Be³⁺ in a 120° wedge of a ball: Temple and Lehmann bounds

In atomic units, H = −½∇² − 4/r acts in the 3D continuum region r < 1.5, 0 < φ < 2π/3, with ψ = 0 at r = 1.5 and ψ = 0 on the flat part of the boundary. The wave function is regular at r = 0. Enclose E, the lowest level with the angular factor (sin θ)^(3/2) sin(3φ/2). Levels are counted within that sector.

Bounds, including intermediate ones, are rounded outwards (lower ones down, upper ones up). Gaps and percentages come from the printed numbers.

If E < ρ ≤ E₂, the second level, then (H − E)(H − ρ) ≥ 0. That gives Temple's E ≥ ⟨H⟩ − variance/(ρ − ⟨H⟩) whenever ⟨H⟩ < ρ. Removing the wall at r = 1.5 lowers every level, to the Coulomb level n = 3/2 + 2 = 7/2, so E₂ ≥ −4²/(2·3.5²) ≥ −0.6531. A share 0.29 of the kinetic energy holds −4/r above its level n = 5/2, −1.28/0.29. The other 0.71 sees the empty cavity, whose second level exceeds 15.74, so E₂ ≥ 0.71·15.74 − 1.28/0.29 ≥ 6.761. The tangent 4/r ≤ (39/32)/r² + 128/39 turns the empty cavity's Bessel order 2 into 5/4. That function's second positive zero exceeds 7.372, so E₂ ≥ 7.372²/4.5 − 128/39 ≥ 8.794. Rounding down, take ρ = 8.7.

The angular factor is an eigenfunction of the angular Laplacian with eigenvalue −15/4. Put r = 1.5x and write the radial function as r^(3/2) f(x). On 0 < x < 1,
  Hf = [−2x f″ − 10f′ − 24f]/(9x).
The measure is x⁵ dx, and f needs f(1) = 0. The first three basis functions are
  f₁ = 1 − x,  Hf₁ = −(14/9)/x + 8/3
  f₂ = x − x²,  Hf₂ = −(10/9)/x + (8/3)x
  f₃ = x² − x³,  Hf₃ = −8/3 + 2x + (8/3)x²
i, j | ⟨fᵢ, fⱼ⟩ | ⟨fᵢ, Hfⱼ⟩ | ⟨Hfᵢ, Hfⱼ⟩
1, 1 | 1/168 | 11/945 | 53/405
1, 2 | 1/252 | 2/189 | 31/189
2, 2 | 1/360 | 2/189 | 17/81
1, 3 | 1/360 | 1/108 | 58/315
2, 3 | 1/495 | 37/3780 | 136/567
3, 3 | 1/660 | 14/1485 | 529/1890

Alone, f₁ has ⟨H⟩ = 88/45 ≈ 1.956 and variance 18.16. Subtracting 18.16/6.744 ≈ 2.693 gives E ≥ −0.74.
The 2×2 secular equation 45ε² − 648ε + 640 = 0 has roots 1.0667 and 13.334 (rounded up), so E ≤ 1.0667. Lehmann's vector, which maximizes the Temple bound, is near
  f = 4f₁ − 3f₂ = 4 − 7x + 3x²,
  Hf = −(26/9)/x + 32/3 − 8x,
with ⟨H⟩ = 208/189 ≈ 1.10053 and variance 0.6372. Subtracting 0.6372/7.599 ≈ 0.08385 gives E ≥ 1.0166.
The 3×3 secular equation 189ε³ − 8316ε² + 69960ε − 63712 = 0 has roots 1.0351, 9.8288 and 33.137 (rounded up), so E ≤ 1.0351. Lehmann's vector is near
  f = 30f₁ − 38f₂ + 13f₃ = 30 − 68x + 51x² − 13x³,
  Hf = −(40/9)/x + 136/3 − (226/3)x + (104/3)x²,
with ⟨H⟩ = 32192/31077 ≈ 1.035879 and variance 0.01314. Subtracting 0.01314/7.664 ≈ 0.001715 gives E ≥ 1.03416.

More polynomials close the gap, which is given relative to Δ = E₂ − E ≈ 8.76:
functions | Ritz upper | Temple with Ritz's vector | Lehmann lower | gap/Δ | seconds
1 | 2.0 | −0.8 | −0.8 | 0.32 | 0.001
2 | 1.067 | 0.880 | 1.020 | 0.0054 | 0.002
3 | 1.03505 | 1.03302 | 1.03423 | 9.4e-5 | 0.002
4 | 1.0348948 | 1.0348878 | 1.0348914 | 3.9e-7 | 0.002
6 | 1.03489430820 | 1.03489430784 | 1.03489430806 | 1.6e-11 | 0.005

The lower bound that each floor gives, with three functions (the last is min Hψ/ψ for a polynomial with one node):
floor | ρ | Lehmann
free atom | −0.6531 | no bound
shared kinetic energy | 6.761 | 1.033892
inverse-square tangent | 8.794 | 1.034251
local energy | 9.79 | 1.034460
At ρ = 8.7, raising the lower bound from 1.03423 to 1.03489430806 closes 81% of the 3-function gap.

The sector's lowest level of H + g/r is concave in g, with slope ⟨1/r⟩. Local-energy bounds put it above 1.16245 at g = 0.1, above 0.90690 at g = −0.1 and below 1.03490 at g = 0. The two chords give 1.2755 ≤ ⟨1/r⟩ ≤ 1.2800.